Is there a gap in a qutrit chain with the moves 02 ↔ 11 and 12 ↔ 21?

Each site of an infinite chain has the states |0⟩, |1⟩, |2⟩, and H = Σhᵢ, where hᵢ acts on 2 consecutive sites as P₁ + P₂, with orthogonal projectors on
P₁: 2|02⟩ + |11⟩
P₂: 3|12⟩ − 2|21⟩
Bound Δ, the infimum of the positive spectrum over all finite defects and domain walls between zero-energy states.

All bounds are rounded outwards (lower ones down, upper ones up). The percentage width comes from the printed bounds, as does the percentage after “at least”, which is rounded down.

The moves conserve the count N(1) + 2N(2). Up to period 3, the repeating patterns on which no term acts are 0, 2, 01 and 001.

Upper bounds. H maps a finite defect in such patterns only to other shapes and positions of it, and any positive level among these is at least Δ (z is the Bloch phase per step, tried at ±1). A search of hundreds of defects for low levels gave these examples:
- …000 2 000… and …000 11 000… form a closed class, which stays in place. On it 5H = [[4,2], [2,1]]. Here there is 1 zero mode, and the next level is 1.
- …000 12 000…, …000 21 000…, …000 111 000… and …000 102 000… form a closed class, which stays in place. On it 65H = [[45,−30,0,0], [−30,72,26,0], [0,26,26,26], [0,0,26,52]]. Here there is 1 zero mode, and the next level is (65 − √1209)/65 ≤ 0.4651.
- …222 1 222… only hops, in steps of 1. On it 13H = 13 − 6z − 6z⁻¹. At z = 1 this is 1/13.

On 3 sites, h₁+h₂ splits the strings on which it acts into connected classes:
002 011 (and 2 more with this spectrum): [[4,2], [2,1]]/5, eigenvalues 0, 1
012 021 102 111: [[45,−30,0,0], [−30,72,0,26], [0,0,52,26], [0,26,26,26]]/65, characteristic polynomial x(x − 1)(325x² − 650x + 232), eigenvalues 0, (65 − √1209)/65, 1, (65 + √1209)/65
022 112 121 202 211: [[52,26,0,0,0], [26,58,−30,0,0], [0,−30,65,0,−30], [0,0,0,52,26], [0,0,−30,26,33]]/65, characteristic polynomial x(4225x⁴ − 16900x³ + 23605x² − 13410x + 2516), eigenvalues 0, 0.375, 0.852, 1.15, 1.63
122 212 221: [[9,−6,0], [−6,13,−6], [0,−6,4]]/13, eigenvalues 0, 7/13, 19/13

Lower bounds. Let εₘ be the least nonzero level of m consecutive terms with open ends. Terms more than 1 apart commute, so their products are ≥ 0, and ‖h‖ ≤ 1. Squaring the block and adding its translates, as Knabe did, then gives Δ ≥ (mεₘ − 1)/(m − 1), which no length below makes positive. More flexibly, a semidefinite program makes Σᵢⱼhᵢhⱼ/(m − |i − j|) − γΣhᵢ/m + Y⊗1 − 1⊗Y ≥ 0 on the block, where Y acts on the excited states of m − 1 terms, within each class of strings that they connect. Over all translates Y cancels and only distant products are missing, so H² ≥ γH and Δ ≥ γ.
m | largest matrix | εₘ ≥ | in the class of | unknowns in Y | γ | seconds
2 | 5 | 0.3745 | 022 | 2 | fails (≈ −0.23) | 0.02
3 | 12 | 0.2133 | 0122 | 22 | fails (≈ −0.014) | 0.04
4 | 30 | 0.1477 | 00222 | 177 | 0.0265 | 0.3
5 | 76 | 0.1146 | 001222 | 1316 | 0.0394 | 2
6 | 196 | 0.0957 | 0002222 | – | not run | 0.3

What mattered at m = 5. Each version of that inequality is limited by a worst block state (uncertified), whose products at distance 0, 1, … add up to about the best γ, in units of its energy. With Y = 0 it has 8, 25, 32, 26, 9% of its energy on successive terms, whereas Y forces equal shares.
version | % of its energy in the leading parts of h | products by distance | γ
Y = 0 | P₂: 87, P₁: 13 | 1.000, −1.131, 0.035, 0.003, 0.0002 | none
no products beyond distance 1 | P₂: 81, P₁: 19 | 1.000, −1.051 | none
full | P₂: 89, P₁: 11 | 1.0000, −0.9966, 0.0310, 0.0038, 0.0013 | 0.0394

So 0.0394 ≤ Δ ≤ 1/13, a width of 49% of the upper bound. The level ε₆ exceeds Δ by at least 24%.